A one-dimensional atom A₃BC with contact forces

The real line holds three bosons A of mass 2 and charge −1, one particle B of mass 1 and charge 1 and a fixed centre C of charge 1. H = Σpᵢ²/2mᵢ + Σgᵢⱼδ(xᵢ − xⱼ) over ten pairs (ħ = 1), with the charges' products g(AA) = 1, g(AB) = −1, g(AC) = −1 and g(BC) = 1. Is A₃BC stable, and where is the bottom E of its spectrum?

Decimal bounds, including those on the margin of stability, are rounded outwards (lower ones down, upper ones up). Percentages come from the printed bounds.

A pair of reduced mass μ has the cusp exp(−κ|x|), with κ = −μg: κ(AA) = −1 × 1 = −1, κ(AB) = 1 × 2/3 = 2/3, κ(AC) = 1 × 2 = 2 and κ(BC) = −1 × 1 = −1. So AB is bound at −½ × 2/3 × 1 = −1/3 and AC is bound at −½ × 2 × 1 = −1.

Share each particle's kinetic energy equally among its attractive pairs (two for A, three for B), which then have reduced masses μ(AB) = 12/7 and μ(AC) = 4. Dropping the AA and BC repulsion leaves E ≥ −Σμg²/2 = −60/7 ≥ −8.5715.

Barta: E is at least the least Hψ/ψ of any positive ψ. The product ψ of the ten cusps cancels every δ, and decays in each gap at the rate a = Σκ of the pairs spanning it. With vᵢ = −∂ᵢ ln ψ/mᵢ, the ten orderings up to reflection have
ordering | a | v | Hψ/ψ = −Σ½mv² | probability, rounded to sum to 1
AAABC | 2/3, 10/3, 8, 5 | −1/3, −4/3, −7/3, 3, 0 | −71/6 | 0.0010
AAACB | 2/3, 10/3, 8, 1 | −1/3, −4/3, −7/3, 0, 1 | −47/6 | 0.0049
AABAC | 2/3, 10/3, 5/3, 5 | −1/3, −4/3, 5/3, −5/3, 0 | −109/18 | 0.0047
AABCA | 2/3, 10/3, 5/3, 2/3 | −1/3, −4/3, 5/3, 0, 1/3 | −61/18 | 0.0350
AACAB | 2/3, 10/3, 1/3, 1 | −1/3, −4/3, 0, −1/3, 1 | −5/2 | 0.1169
AACBA | 2/3, 10/3, 1/3, 2/3 | −1/3, −4/3, 0, −1/3, 1/3 | −37/18 | 0.1753
ABAAC | 2/3, 1/3, 5/3, 5 | −1/3, 1/3, −2/3, −5/3, 0 | −61/18 | 0.0467
ABACA | 2/3, 1/3, 5/3, 2/3 | −1/3, 1/3, −2/3, 0, 1/3 | −13/18 | 0.3506
ACAAB | 2/3, 5/3, 1/3, 1 | −1/3, 0, 2/3, −1/3, 1 | −7/6 | 0.2337
BAAAC | 1, 1/3, 5/3, 5 | −1, 1/3, −2/3, −5/3, 0 | −23/6 | 0.0312
The least value, in AAABC, proves E ≥ −71/6 ≥ −11.8334. The probabilities go as 1/Πa, and averaging with their unrounded values gives E ≤ −8487/5134 ≤ −1.6530.

The v need not be a gradient. Squaring ∂ᵢ + mᵢvᵢ proves E ≥ −max Σ½mv² whenever the separation speeds of two neighbours, before and after their exchange, add up to at least −2g: −2 for AA, 2 for AB, 2 for AC and −2 for BC. The centre C keeps v = 0. The optimum rounds to this, with v reversed and negated in mirror images.
ordering | v | Σ½mv²
AAABC | 0, 0, −0.91, 1.83, 0 | 2.50255
AAACB | 0, −0.5, −1.5, 0, 0 | 2.5
AABAC | −0.19, −1.19, −0.27, −1.01, 0 | 2.50875
AABCA | 0, −0.83, 1.29, 0, 0.99 | 2.50105
AACAB | −0.22, −1.22, 0, 0.5, 1.2 | 2.5068
AACBA | −0.34, −1.34, 0, −0.71, 0.59 | 2.51135
ABAAC | −1.08, −0.98, 0.1, −0.9, 0 | 2.4666
ABACA | −0.85, −0.54, −0.66, 0, 1.1 | 2.5139
ACAAB | −0.87, 0, 0.78, −0.22, 1.47 | 2.49415
BAAAC | −1.26, 0.64, −0.13, −1.13, 0 | 2.4972
In AABCA, for instance, AA has 2 × (−0.83) = −1.66, AB has 2.12 − 0.12 = 2 with ABACA, BC has −1.29 − 0.71 = −2 with AACBA and CA has 0.99 + 1.01 = 2 with AABAC. Hence E ≥ −2.5139.

For an upper bound, let the rate in a gap depend freely on the two groups that it separates: a = 1.2 for A–A₂BC, 1.2 for B–A₃C, 4.8 for C–A₃B, 3.5 for A₂–ABC, 1.2 for AB–A₂C, 2.4 for AC–A₂B and 6.8 for BC–A₃.
ordering | probability, rounded to sum to 1 | v | Σ½mv² | contacts Σga
AAABC | 0.0068 | −0.6, −1.15, −1.65, 2, 0 | 6.405 | 1.2 + 3.5 − 6.8 + 4.8 = 2.7
AAACB | 0.0272 | −0.6, −1.15, −1.65, 0, 1.2 | 5.125 | 1.2 + 3.5 − 6.8 + 1.2 = −0.9
AABAC | 0.0192 | −0.6, −1.15, 1.1, −1.2, 0 | 3.728 | 1.2 − 3.5 − 2.4 − 4.8 = −9.5
AABCA | 0.0770 | −0.6, −1.15, 1.1, 0, 0.6 | 2.648 | 1.2 − 3.5 + 2.4 − 1.2 = −1.1
AACAB | 0.1540 | −0.6, −1.15, 0, 0, 1.2 | 2.403 | 1.2 − 3.5 − 1.2 − 1.2 = −4.7
AACBA | 0.1540 | −0.6, −1.15, 0, 0, 0.6 | 2.043 | 1.2 − 3.5 + 1.2 − 1.2 = −2.3
ABAAC | 0.0562 | −0.6, 0, −0.6, −1.2, 0 | 2.160 | −1.2 − 1.2 + 2.4 − 4.8 = −4.8
ABACA | 0.2247 | −0.6, 0, −0.6, 0, 0.6 | 1.080 | −1.2 − 1.2 − 2.4 − 1.2 = −6
ACAAB | 0.2247 | −0.6, 0, 0.6, 0, 1.2 | 1.440 | −1.2 − 2.4 + 1.2 − 1.2 = −3.6
BAAAC | 0.0562 | −1.2, 0, −0.6, −1.2, 0 | 2.520 | −1.2 + 1.2 + 2.4 − 4.8 = −2.4
The unrounded entries give E ≤ −1.9409, and sums of 3, 8 and 24 such functions, with identical particles told apart and then symmetrized, give −1.9932, −2.0233 and −2.0447 (4.1 s).

Against E ≤ −2.0447, relative gaps are 319% for shared kinetic energy, 479% for Barta and 22% for the unrounded v, whose bound is −2.5020 (80 ms). Dropping the AA repulsion lowers that to −4.289. Dropping the BC repulsion lowers that to −3.026. Uncertified, the optimum's multipliers (and the trial state) give probability 0.113 (0.204) to ABACA, 0.130 (0.195) to ACAAB and 0.118 (0.172) to AACAB, the trial state's three likeliest orderings, while ⟨δ⟩ is 0.18 (0.37) for AA, 0.70 (0.61) for AB, 1.19 (1.27) for AC and 0.11 (0.41) for BC.

The same bound on the fragments gives thresholds of at least −1.9975 for A + A₂BC, at least −1.7223 for AB + A₂C, at least −1.6724 for AC + A₂B, at least −1.5836 for B + A₃C, at least −1.2415 for A₂ + ABC, at least −0.9295 for C + A₃B and 0 for BC + A₃. So A₃BC is stable, by at least 0.0472, or about 2.3% of |E|.